An off-centre donor in a parabolic dot and a magnetic field

The confinement has ω_x = 0.1, ω_y = 0.1 and ω_z = 0.1, and B = 1 lies along z. In effective atomic units and without spin, H = ½(p + A)² + 0.005x² + 0.005y² + 0.005(z − 2)² − 1/r, with A = (−½y, ½x, 0). Enclose E, the lowest level with L_z = m = −3, in the 3D continuum.

Bounds, including intermediate ones, are rounded outwards (lower ones down, upper ones up). Gaps and percentages come from the printed numbers.

In this sector H = H₀ − 1/r with H₀ = ½p² + 0.13ρ² + 0.005z² − 0.02z − 1.48, where ρ² = x² + y². Its transverse frequency is 0.5099. Its spectrum in the sector starts at E₀ = 4·0.5099 + 0.5·0.1 − 1.5 ≈ 0.5896.

Dropping the harmonic terms leaves the Coulomb level n = 4, so E ≥ −1/32 − 1.5. By the diamagnetic inequality, 0.45(p + A)² − 1/r ≥ −0.5/0.9. The rest of H is at least 0.1024, so E ≥ −0.4532. The tangent 0.13ρ² ≥ 1.467 − 4.13875/ρ² turns |m| = 3 into 0.85 and n into 1.85, so dropping the well in z, E ≥ −0.1791. Giving 0.08p² to the attraction puts its level n = 4 at −0.03125/0.16. Then H₀ − 0.08p² starts at 2.0896·√0.84 − 1.5 ≥ 0.4151. Together, E ≥ 0.2197. From above, the trial function r³ e^(−λr) with nℓ = 4f has ⟨H⟩ = 0.5λ² − 0.25λ − 1.48 + 2.6125/λ², and λ = 1.6 gives E ≤ 0.4206.

To prove E ≥ ε, show that H − ε has no negative eigenvalue. For a share t of the kinetic energy, write H − ε = [t(p² + λ²)/2 − 1/r] + W. The bracket is diagonal in the Sturmians, which are Coulomb functions with the common exponent λ and ⟨1/r⟩ = 1. Its entries are tλn − 1, with n = radial nodes + ℓ + 1, so only the first few are negative. If W ≥ 0, then W ≥ WP(PWP)⁻¹PW for any projector P (Aronszajn), and with P on a few Sturmians that leaves a finite matrix. For one function φ, with w = ⟨s, Wφ⟩ on each Sturmian s, the determinant changes sign, so that one negative eigenvalue is lifted, if ⟨φ, Wφ⟩ + Σw²/(tλn − 1) < 0. Sturmians left out of a table have w = 0.

Take t = 0.13, λ = 1.8 and ε = 0.238. Then H₀ − 0.065p² starts at 2.08961·√0.87 − 1.5 ≥ 0.44905. That is at least ε + tλ²/2 = 0.4486, so W ≥ 0. For the single Sturmian φ with nℓ = 4f,
  Wφ = [6.264/r − 3.338 + 0.13ρ² + 0.005z² − 0.02z]φ.
The table has each operator's element between s and φ at λ = 1. By scaling, w is their sum with the weights −3.338/1.8 ≈ −1.85444, 0.13/1.8³ ≈ 0.0222908, 0.005/1.8³ ≈ 8.57339e-4 and −0.02/1.8² ≈ −0.00617284, plus 6.264 for s = φ.
s (nℓ) | overlap | ρ² | z² | z | w | tλn − 1 | w²/(tλn − 1)
4f | 4 | 80 | 10 | 0 | 0.6381 | −0.064 | −6.362
5f | −√2 | −60√2 | −15√2/2 | 0 | 0.7220 | 0.17 | 3.066
5g | 0 | 0 | 0 | 5√2 | −0.04365 | 0.17 | 0.01121
6f | 0 | 40 | 5 | 0 | 0.8959 | 0.404 | 1.987
6g | 0 | 0 | 0 | −√5 | 0.01380 | 0.404 | 4.7e-4
6h | 0 | −8√5 | 8√5 | 0 | −0.3834 | 0.404 | 0.3639
7f | 0 | −4√30/3 | −√30/6 | 0 | −0.1636 | 0.638 | 0.04195
7h | 0 | 4√15/3 | −4√15/3 | 0 | 0.1107 | 0.638 | 0.01921
The last column and ⟨φ, Wφ⟩ = 0.6381 add up to −0.23 < 0. That lifts the bracket's only negative entry, so E ≥ 0.238.

Now P takes all Sturmians with n ≤ N. The upper bound is Rayleigh–Ritz's in the same shells, with its own λ, and both are checked in interval arithmetic.
N | functions | λ | t | lower | upper | gap/binding | seconds, given λ
4 | 1 | 1.7 | 0.138 | 0.240 | 0.43 | 0.59 | 0.01
5 | 3 | 2.2 | 0.0982 | 0.245 | 0.347 | 0.32 | 0.01
6 | 6 | 1.8 | 0.125 | 0.252 | 0.296 | 0.14 | 0.01
8 | 15 | 2.5 | 0.0784 | 0.2608 | 0.2731 | 0.038 | 0.02
10 | 28 | 2 | 0.1055 | 0.2650 | 0.2680 | 0.0093 | 0.02
13 | 55 | 2.5 | 0.07717 | 0.26618 | 0.26659 | 0.0013 | 0.03
17 | 105 | 2.5 | 0.07714 | 0.2663150 | 0.266335 | 6.2e-5 | 0.05
23 | 210 | 2.5 | 0.07714 | 0.26632180 | 0.26632204 | 7.4e-7 | 0.3
With E₀ ≈ 0.589607805, the binding energy obeys 0.32328576 ≤ E₀ − E ≤ 0.32328601, and relative gaps use its lower end. The earlier lower bounds fall short of the best upper one by 556% (free atom), 223% (diamagnetic inequality), 138% (tangent), 14% (shared kinetic energy) and 8.8% (one-function projection). For a host like ZnSe (mass 0.16, permittivity 9) the energy unit is 53.8 meV, so this level lies about 17.4 meV below E₀ at 74.3 T.

Keeping only the lowest angular momenta, at N = 17 and the same λ, with t searched afresh:
max ℓ | its weight in ψ at N = 23 (uncertified) | lower | upper
3 | 0.8508 | 0.250 | 0.322
4 | 0.0204 | 0.250 | 0.321
5 | 0.0996 | 0.2623 | 0.281
6 | 0.0072 | 0.2624 | 0.279
7 | 0.0161 | 0.2652 | 0.2704

The best Ritz function's moments (uncertified), with the first trial's in brackets, are ⟨1/r⟩ ≈ 0.349 (0.400), ⟨ρ²⟩ ≈ 7.34 (7.81), ⟨z²⟩ ≈ 3.11 (0.977) and ⟨z⟩ ≈ 0.582 (0).

Other levels, bounded the same way:
sector | level | lower | upper | level − E ≥ | ≤
m = 0 | 1 | −0.30266 | −0.30263 | −0.56899 | −0.56895
m = −1 | 1 | 0.08615 | 0.08616 | −0.18018 | −0.18016
m = −2 | 1 | 0.20190 | 0.20191 | −0.06443 | −0.06441

The sector's lowest level of H + gz is concave in g, and its slope is the mean ⟨z⟩. So the chords between lower bounds at ±g and E ≤ 0.26632204 enclose that mean.
g | lower at g | lower at −g | mean ≥ | ≤
0.006 | 0.26926589 | 0.26225766 | 0.49 | 0.68
0.0006 | 0.26666549 | 0.26596608 | 0.572 | 0.594
0.00006 | 0.26635666 | 0.26628615 | 0.577 | 0.599